Building the Kantorovich potential of three electrons on 10 sites of a triangular lattice

A finite lattice model has three electrons, at most one per site. Along two unit vectors at 60°, the sites are A (2,0), B (0,1), C (1,1), D (2,1), E (3,1), F (0,2), G (1,2), H (2,2), J (0,3), K (1,3):

     A
  B C D E
   F G H
    J K

The gate-screened pair energy 100(1/r − 1/√(r² + 36)) is rounded to w = 84, 42, 34, 23, 18 at squared distances r² = 1, 3, 4, 7, 9. The mean occupations are ρ = A 0.2, B 0.4, C 0.1, D 0.5, E 0.2, F 0.2, G 0.3, H 0.4, J 0.2, K 0.5. A plan is a mixture of configurations (lists of occupied sites) with these means, and V is the least mean repulsion of any plan. No quantum state with these occupations has less.

The pair energies are
   B  C  D  E  F  G  H  J  K
A 42 84 84 42 34 42 34 23 23
B    84 34 18 84 42 23 34 23
C       84 34 84 84 42 42 34
D          84 42 84 84 34 42
E             23 42 84 23 34
F                84 34 84 42
G                   84 84 84
H                      42 84
J                         84

Given any potential u on the sites, call a configuration's repulsion minus its sum of u its net energy. If c is the lowest of the 120 net energies, averaging gives V ≥ c + Σ u_i ρ_i. Start from the potential of ρ less the one unit of charge nearest the site (its own first), rounded: u = A 66, B 57, C 108, D 109, E 66, F 84, G 134, H 111, J 78, K 87. The lowest is CHJ, with c = 126 − 108 − 111 − 78 = −171, so V ≥ −171 + 275 = 104.

If every lowest configuration has at most k electrons in a set S, but ρ(S) > k, raising u on S by δ gains δ(ρ(S) − k), until a fuller configuration ties. Each step scans many sets for an S with a large gain. It lists the configurations that are lowest, then one that ties with them soonest and its present net energy. A site written twice counts double, and is raised by 2δ.
1. S = ABDEGHK has ρ = 2.5 but gets 1 from CHJ. BEG has 3 there, at 102 − 57 − 66 − 134 = −155, so δ = 16/2 = 8. Now u = (74, 65, 108, 117, 74, 84, 142, 119, 78, 95), c = −179, V ≥ 116.
2. S = DEFGHJK has ρ = 2.3 but gets 2 from BEG, CHJ. DFK has 3 there, at 126 − 117 − 84 − 95 = −170, so δ = 9. Now u = (74, 65, 108, 126, 83, 93, 151, 128, 87, 104), c = −197, V ≥ 118.7.
3. S = DEGHJK has ρ = 2.1 but gets 2 from BEG, CHJ, DFK. DHJ has 3 there, at 160 − 126 − 128 − 87 = −181, so δ = 16. Now u = (74, 65, 108, 142, 99, 93, 167, 144, 103, 120), c = −229, V ≥ 120.3.
4. S = AEHK has ρ = 1.3 but gets 1 from BEG, CHJ, DFK, DHJ. EGK has 2 there, at 160 − 99 − 167 − 120 = −226, so δ = 3. Now u = (77, 65, 108, 142, 102, 93, 167, 147, 103, 123), c = −232, V ≥ 121.2.
5. S = ABHK has ρ = 1.5 but gets 1 from BEG, CHJ, DFK, DHJ, EGK. AGH has 2 there, at 160 − 77 − 167 − 147 = −231, so δ = 1. Now u = (78, 66, 108, 142, 102, 93, 167, 148, 103, 124), c = −233, V ≥ 121.7.
6. S = ABEFHJK has ρ = 2.1 but gets 2 from AGH, BDK, BEG, CHJ, DFK, DHJ, EGK. AHJ has 3 there, at 99 − 78 − 148 − 103 = −230, so δ = 3. Now u = (81, 69, 108, 142, 105, 96, 167, 151, 106, 127), c = −239, V ≥ 122.
7. S = BEFHHK has ρ = 2.1 but gets 2 from AGH, AHJ, BDK, BEG, CHJ, DFK, DHJ, EGK. BGH has 3 there, at 149 − 69 − 167 − 151 = −238, so δ = 1. Now u = (81, 70, 108, 142, 106, 97, 167, 153, 106, 128), c = −241, V ≥ 122.1.
8. S = ABCDEEFHHK has ρ = 3.1 but gets 3 from AGH, AHJ, BDK, BEG, BGH, CHJ, DFK, DHJ, EGK. CEK has 4 there, at 102 − 108 − 106 − 128 = −240, so δ = 1. Now u = (82, 71, 109, 143, 108, 98, 167, 155, 106, 129), c = −244, V ≥ 122.2.

The lowest configurations can now be mixed into ρ, and such a plan attains the bound:
probability | configuration | repulsion | sum of u
0.2 | BDK | 34 + 23 + 42 = 99 | 343
0.2 | DFK | 42 + 42 + 42 = 126 | 370
0.1 | AGH | 42 + 34 + 84 = 160 | 404
0.1 | AHJ | 34 + 23 + 42 = 99 | 343
0.1 | BEG | 18 + 42 + 42 = 102 | 346
0.1 | BGH | 42 + 23 + 84 = 149 | 393
0.1 | CEK | 34 + 34 + 34 = 102 | 346
0.1 | DHJ | 84 + 34 + 42 = 160 | 404
Hence V = 0.2·99 + 0.2·126 + 0.1·160 + 0.1·99 + 0.1·102 + 0.1·149 + 0.1·102 + 0.1·160 = 122.2, which is 92.38 below the mean field, Σ_{i<j} w_ij ρ_i ρ_j = 214.58. Relative to that 92.38, the gap was 20% initially, 3.8% after step 2, 1.1% after step 4, 0.22% after step 6 and 0.11% after step 7.

Since c doesn't depend on ρ, the same u is a tangent bound for every other density:
charge moved | tangent bound | exact | an optimal plan
0.1 from E to F | 122.2 − 0.1·10 = 121.2 | 121.2 | 0.3 DFK + 0.2 BDK + 0.1 AGH + 0.1 AHJ + 0.1 BEG + 0.1 BGH + 0.1 CHJ
0.1 from J to F | 122.2 − 0.1·8 = 121.4 | 122.2 | 0.2 BDK + 0.2 DFK + 0.1 AGH + 0.1 AHJ + 0.1 BEG + 0.1 BGH + 0.1 CEK + 0.1 DFH
0.4 from H to D | 122.2 − 0.4·12 = 117.4 | 133.8 | 0.2 BDG + 0.2 BDK + 0.2 DFK + 0.1 ADJ + 0.1 AEG + 0.1 CDK + 0.1 DEJ
0.4 from K to C | 122.2 − 0.4·20 = 114.2 | 139.3 | 0.2 AFH + 0.2 BDG + 0.1 BCH + 0.1 BDH + 0.1 CDJ + 0.1 CDK + 0.1 CEG + 0.1 CEJ